An organic radical with 9 nuclei, in a field

An electron spin 1/2 has H = 100 Sᶻ + Σ A S·I (model values, MHz) with 2 × ¹⁹F (I = 1/2, A = 12), 6 × ¹⁹F (I = 1/2, A = 2) and 1 × ¹⁴N (I = 1, A = −40). Bound the lowest energy E at M = Sᶻ + Σ Iᶻ = −7/2, 1/2 and 3/2.

Bounds are rounded outwards (lower ones down, upper ones up), and the pieces' minima and the coefficients in Hψ/ψ are rounded down. Gains and percentages come from the printed bounds.

A star of bonds has no sign problem, so by Perron–Frobenius each group's total spin K is maximal in the lowest state, K = (1, 3, 1). Give each a piece A S·K + βSᶻ − μm, with m = Sᶻ + Kᶻ. These sum to H − μM if Σβ = 100 + 2μ, and then E ≥ μM + the sum of their minima. Their lower Breit–Rabi levels are −A/4 − μm − ½√(A²(K+½)² + 2Aβm + β²), or AK/2 ± β/2 − μm in the stretched states m = ±(K+½). With μ = 0, β = (80, 20, 0) gives E ≥ −46.830 − 13.238 − 20.000 = −80.068 at every M.

Barta's bound is E ≥ min Hψ/ψ for any ψ > 0, with the off-diagonal elements made negative. View a group as 2K qubits with n up, and take ψ = Π zⁿ. To the diagonal energy, flip-flops add −Σ|A|z(2K − n)/2 with the electron up, and −Σ|A|n/(2z) with it down.

M = −7/2. The basis state Sᶻ = −1/2, Kᶻ = (1, −3, −1) gives E ≤ −(100 + 12×1 − 2×3 + 40×1)/2 = −73. With μ = −5.92 the minima are:
  A = 12, β = 101.9, at m = −1/2: −3 − 2.96 − ½√(18² − 1222.8 + 101.9²) ≥ −54.655
  A = 2, β = 1.3, at m = −7/2 (stretched): 3 − 0.65 − 20.72 ≥ −18.370
  A = −40, β = −15.04, at m = −3/2 (stretched): −20 + 7.52 − 8.88 ≥ −21.360
So E ≥ −54.655 − 18.370 − 21.360 + 20.72 = −73.665. With z = (8.286, 0.1747, 0.7484), Hψ/ψ is at least:
  electron up, Σn = 1: −69.417 + 55.716n₁ + 1.174n₂ − 5.032n₃, least at (0, 0, 1): −74.449
  electron down, Σn = 2: −61 − 6.725n₁ − 6.725n₂ − 6.724n₃, least at (2, 0, 0): −74.45
So E ≥ −74.45 by Barta. Diagonalizing 9 states certifies [−73.66296, −73.66295], with ⟨Kᶻ⟩ ≈ (0.99, −3.00, −0.99).

M = 1/2. The basis state Sᶻ = −1/2, Kᶻ = (1, 1, −1) gives E ≤ −(100 + 12×1 + 2×1 + 40×1)/2 = −77. With μ = −0.97 the minima are:
  A = 12, β = 70.4, at m = 1/2: −3 + 0.485 − ½√(18² + 844.8 + 70.4²) ≥ −41.647
  A = 2, β = 30.46, at m = 1/2: −0.5 + 0.485 − ½√(7² + 60.92 + 30.46²) ≥ −16.122
  A = −40, β = −2.8, at m = −3/2 (stretched): −20 + 1.4 − 1.455 ≥ −20.055
So E ≥ −41.647 − 16.122 − 20.055 − 0.485 = −78.309. With z = (6.68, 7.71, 1), Hψ/ψ is at least:
  electron up, Σn = 5: −105.42 + 46.08n₁ + 8.71n₂, least at (0, 3, 2): −79.29
  electron down, Σn = 6: −61 − 6.899n₁ − 1.13n₂, least at (2, 4, 0): −79.318
So E ≥ −79.318 by Barta. Diagonalizing 18 states certifies [−77.72672, −77.72671], with ⟨Kᶻ⟩ ≈ (0.99, 1.00, −0.99).

M = 3/2. The basis state Sᶻ = −1/2, Kᶻ = (1, 2, −1) gives E ≤ −(100 + 12×1 + 2×2 + 40×1)/2 = −78. With μ = −0.9 the minima are:
  A = 12, β = 74.2, at m = 1/2: −3 + 0.45 − ½√(18² + 890.4 + 74.2²) ≥ −43.538
  A = 2, β = 26.6, at m = 3/2: −0.5 + 1.35 − ½√(7² + 159.6 + 26.6²) ≥ −14.285
  A = −40, β = −2.6, at m = −3/2 (stretched): −20 + 1.3 − 1.35 ≥ −20.050
So E ≥ −43.538 − 14.285 − 20.050 − 1.35 = −79.223. With z = (6.9, 11, 1), Hψ/ψ is at least:
  electron up, Σn = 6: −127.8 + 47.4n₁ + 12n₂, least at (0, 4, 2): −79.8
  electron down, Σn = 7: −61 − 6.87n₁ − 1.091n₂, least at (2, 5, 0): −80.195
So E ≥ −80.195 by Barta. Diagonalizing 17 states certifies [−78.69322, −78.69321], with ⟨Kᶻ⟩ ≈ (0.99, 2.00, −0.99).

Each bound's distance from the upper end of E's enclosure, relative to that end's gain below the basis state. The last two bounds optimize a log ψ that is quadratic in the n's:
M | gain | pieces | Barta | quadratic, lower | quadratic, upper
−7/2 | 0.66295 | 0.31% | 119% | −73.66296 (<0.01%) | −73.66295 (<0.01%)
1/2 | 0.72671 | 80% | 219% | −77.848 (17%) | −77.72632 (0.054%)
3/2 | 0.69321 | 76% | 217% | −78.791 (14%) | −78.69293 (0.040%)